The Neumann gap of a polyomino of 24 squares

· · · A · · ·
· · B C · · D
E F G H I J K
L M N O P · ·
Q R · S · · ·
T U · V · · ·
· W · X · · ·

With ∂ψ/∂n = 0 on the boundary of these 24 unit squares, the continuum −∇² has λ₁ = 0. Bound λ₂. How good are the upper bounds from its area and moments?

Bounds are rounded outwards (lower ones down, upper ones up). Widths and ratios come from the printed bounds.

Let m be the mean of ψ on a square. Over adjacent pairs, Σ(m − m′)² ≤ ∫|∇ψ|², and the variance within the squares is at most ∫|∇ψ|²/π². Adding the variances between and within them gives 1/λ₂ ≤ 1/a + 1/π², where a is the gap of the squares' graph Laplacian.

Dropping BG, EL, FM, GN, IP, QR and TU leaves a tree. Join every pair of squares by its path. By Cauchy–Schwarz, 24/a is at most the largest total length of the paths through one link.

link | smaller side | sizes | each side's summed distances to it | total length
HO | ABCDEFGHIJK | 11, 13 | 21, 34 | 11×13 + 13×21 + 11×34 = 790
NO | LMNQRTUW | 8, 16 | 19, 39 | 8×16 + 16×19 + 8×39 = 744
MN | LMQRTUW | 7, 17 | 12, 55 | 7×17 + 17×12 + 7×55 = 708
HI | DIJK | 4, 20 | 6, 58 | 4×20 + 20×6 + 4×58 = 432
IJ | DJK | 3, 21 | 3, 78 | 3×21 + 21×3 + 3×78 = 360
LM | LQT | 3, 21 | 3, 78 | 3×21 + 21×3 + 3×78 = 360
MR | RUW | 3, 21 | 3, 78 | 3×21 + 21×3 + 3×78 = 360
GH | EFG | 3, 21 | 3, 62 | 3×21 + 21×3 + 3×62 = 312
OS | SVX | 3, 21 | 3, 60 | 3×21 + 21×3 + 3×60 = 306
CH | ABC | 3, 21 | 2, 63 | 3×21 + 21×2 + 3×63 = 294
JK | DK | 2, 22 | 1, 99 | 2×22 + 22×1 + 2×99 = 264
LQ | QT | 2, 22 | 1, 99 | 2×22 + 22×1 + 2×99 = 264
RU | UW | 2, 22 | 1, 99 | 2×22 + 22×1 + 2×99 = 264
FG | EF | 2, 22 | 1, 83 | 2×22 + 22×1 + 2×83 = 232
SV | VX | 2, 22 | 1, 81 | 2×22 + 22×1 + 2×81 = 228
DK | D | 1, 23 | 0, 121 | 23 + 121 = 144
QT | T | 1, 23 | 0, 121 | 23 + 121 = 144
UW | W | 1, 23 | 0, 121 | 23 + 121 = 144
EF | E | 1, 23 | 0, 105 | 23 + 105 = 128
VX | X | 1, 23 | 0, 103 | 23 + 103 = 126
AC | A | 1, 23 | 0, 85 | 23 + 85 = 108
BC | B | 1, 23 | 0, 85 | 23 + 85 = 108
OP | P | 1, 23 | 0, 65 | 23 + 65 = 88

So a ≥ 12/395 and λ₂ ≥ 0.0302. The full Laplacian has the diagonal (1, 2, 3, 1, 2, 3, 4, 4, 3, 2, 2, 3, 4, 3, 4, 2, 3, 3, 2, 2, 3, 2, 1, 1). With 0.107 taken off it, the pivots are 0.893, 1.89, 1.24, 0.893, 1.89, 2.36, 2.72, 2.34, 2.47, 1.49, 0.101, 2.22, 2.64, 1.70, 2.00, −1.16, 2.37, 2.02, 2.06, 1.34, 1.21, 1.38, 0.054, 0.0058. Only P's is negative, so a > 0.107 and λ₂ ≥ 0.105. From above, try a bilinear ψ with these corner values:

  ·   ·   ·   3   3   ·   ·   ·
  ·   ·   1   2   3   ·  22  22
 −9  −8  −2   2   6  13  19  21
−11  −9  −4   2   7  12  18  21
−13 −12  −8   4   7   9   ·   ·
−16 −16 −16   9   9   ·   ·   ·
−18 −19 −19  11  11   ·   ·   ·
  · −20 −20  12  12   ·   ·   ·

Summed from A to X, ∫|∇ψ|² = (4 + 60 + 60 + 34 + 28 + 196 + 160 + 124 + 220 + 222 + 40 + 52 + 196 + 528 + 106 + 96 + 76 + 256 + 96 + 40 + 54 + 24 + 6 + 6)/6 = 1342/3, ∫ψ² = (274 + 48 + 408 + 15892 + 3094 + 1288 + 88 + 712 + 3358 + 8760 + 14062 + 4582 + 2548 + 336 + 952 + 2802 + 7348 + 6208 + 1938 + 10732 + 11052 + 3612 + 13692 + 4764)/36 = 59275/18 and ∫ψ = 5/4. Without its mean, ψ gives λ₂ ≤ 0.136. On triangles of diameter h, Crouzeix–Raviart elements with Liu's correction, and conforming linear ones, give these lower and upper bounds:

h | edges | lower | upper | width/upper | time
1 | 162 | 0.113 | 0.137 | 18% | 10 ms
1/2 | 612 | 0.1196 | 0.1289 | 7.2% | 30 ms
1/4 | 2376 | 0.1222 | 0.1260 | 3.0% | 60 ms
1/8 | 9360 | 0.1233 | 0.1248 | 1.2% | 0.4 s (also bounding λ₃ to λ₆)

From the picture's lower left corner, the centroid is (23/8, 85/24), the variances of x and y are 605/192 and 1511/576, and their covariance is 205/192. So 4x + 3y, less its mean, gives λ₂ ≤ 0.251, which is 2.0 times the table's 0.1248. The disc of equal area (Szegő–Weinberger) gives 1.8412²π/24 ≤ 0.444, or 3.6 times.